A one-dimensional mixture of three Bose gases with contact repulsion

Spinless particles fill an infinite line, with ħ = 1, total density 1 and pair potentials λc δ(x − x′). We bound the ground-state energy per particle, E, at λ = 0.05, 0.2, 1 and 10.

Species | Density | Mass | c with A | c with B | c with C
A (boson) | 0.8 | 1 | 4 | 1 | 0
B (boson) | 0.1 | 1 | 1 | 2 | 2
C (boson) | 0.1 | 5 | 0 | 2 | 2

Bounds on E and e(γ) are rounded outwards (lower ones down, upper ones up). Gaps come from the printed numbers.

A Lieb–Liniger gas of density n, inverse mass μ and coupling g has the energy density μn³e(γ)/2, with γ = g/(μn). Here e rises from γ at weak coupling to π²/3, and is enclosed from its integral equation, at the unrounded γ. The lowest state of any symmetry is bosonic, so this is a lower bound for any set of species that share μ and g. Split H into such pieces, where the μ's of those that hold a species add to at most its 1/mass, and the g's of those that hold a pair to at most its λc. The pieces' energies add to a lower bound.

λ | Piece | n | μ | g | γ | e(γ) ≥ | Energy
0.05 | AB | 0.9 | 0.28 | 0.05 | 0.198 | 0.16344 | 0.016681
0.05 | BC | 0.2 | 0.166 | 0.05 | 1.51 | 0.86471 | 0.000574
0.05 | A | 0.8 | 0.72 | 0.15 | 0.260 | 0.20838 | 0.038409
0.05 | C | 0.1 | 0.034 | 0.05 | 14.7 | 2.5603 | 0.000044
So E ≥ 0.05570. Unused coupling: BC 0.05.
0.2 | AB | 0.9 | 0.27 | 0.2 | 0.823 | 0.5493 | 0.05406
0.2 | BC | 0.2 | 0.2 | 0.185 | 4.63 | 1.704 | 0.00136
0.2 | A | 0.8 | 0.73 | 0.6 | 1.03 | 0.6524 | 0.12192
0.2 | B | 0.1 | 0.53 | 0.015 | 0.283 | 0.2242 | 0.00006
So E ≥ 0.1774. Unused coupling: BC 0.215, CC 0.215.
1 | AB | 0.9 | 0.3 | 1 | 3.70 | 1.5213 | 0.1664
1 | BC | 0.2 | 0.2 | 0.68 | 17.0 | 2.6415 | 0.0021
1 | A | 0.8 | 0.7 | 3 | 5.36 | 1.8257 | 0.3272
1 | B | 0.1 | 0.5 | 0.32 | 6.40 | 1.9708 | 0.0005
So E ≥ 0.496. Unused coupling: BC 1.32, CC 1.32.
10 | AB | 0.9 | 0.63 | 10 | 17.6 | 2.661 | 0.6111
10 | BC | 0.2 | 0.2 | 8.3 | 208 | 3.227 | 0.0026
10 | A | 0.8 | 0.37 | 30 | 101 | 3.163 | 0.2996
10 | B | 0.1 | 0.17 | 1.7 | 100 | 3.162 | 0.0003
So E ≥ 0.913. Unused coupling: BC 11.7, CC 11.7.

From above, a group of species shares one Lieb–Liniger wavefunction, with μ averaged over its particles and g over its pairs. Groups that overlap are independent, and add the mean field λc n n′ for each two of their species. Separate domains divide the line; n is then the density inside one, and its energy is weighted by its share.

λ | Group | Domain (share) | n | μ | g | γ | e(γ) ≤ | Energy
0.05 | A | 1 (1) | 0.8 | 1 | 0.2 | 0.250 | 0.2010 | 0.051456
0.05 | BC | 1 (1) | 0.2 | 0.6 | 0.1 | 0.833 | 0.5548 | 0.001332
Mean field adds 0.004000, so E ≤ 0.05679.
0.2 | A | 1 (1) | 0.8 | 1 | 0.8 | 1.00 | 0.63923 | 0.16364
0.2 | BC | 1 (1) | 0.2 | 0.6 | 0.4 | 3.33 | 1.4360 | 0.00345
Mean field adds 0.01600, so E ≤ 0.1831.
1 | A | 1 (1) | 0.8 | 1 | 4 | 5.00 | 1.769 | 0.4529
1 | BC | 1 (1) | 0.2 | 0.6 | 2 | 16.7 | 2.631 | 0.0063
Mean field adds 0.0800, so E ≤ 0.540.
10 | A | 1 (0.89) | 80/89 | 1 | 40 | 44.5 | 3.014 | 0.9741
10 | C | 1 (0.89) | 10/89 | 0.2 | 20 | 890 | 3.276 | 0.0004
10 | B | 2 (0.11) | 10/11 | 1 | 20 | 22.0 | 2.769 | 0.1144
So E ≤ 1.089.

Method | λ = 0.05 | λ = 0.2 | λ = 1 | λ = 10
E ≥, pieces of one species (0.09 s per λ) | 0.05194 | 0.1646 | 0.454 | 0.780
E ≥, pieces of up to two species (0.04 s) | 0.05570 | 0.1774 | 0.496 | 0.913
E ≥, pieces of up to three species (0.04 s) | 0.05570 | 0.1774 | 0.496 | 0.913
E ≤, all independent | 0.05695 | 0.1848 | 0.555 | 1.781
E ≤, one group | 0.05911 | 0.1983 | 0.628 | 1.334
E ≤, all apart | 0.07265 | 0.2360 | 0.692 | 1.310
E ≤, best grouping | 0.05679 | 0.1831 | 0.540 | 1.089
best gap/upper bound | 1.9% | 3.1% | 8.1% | 16%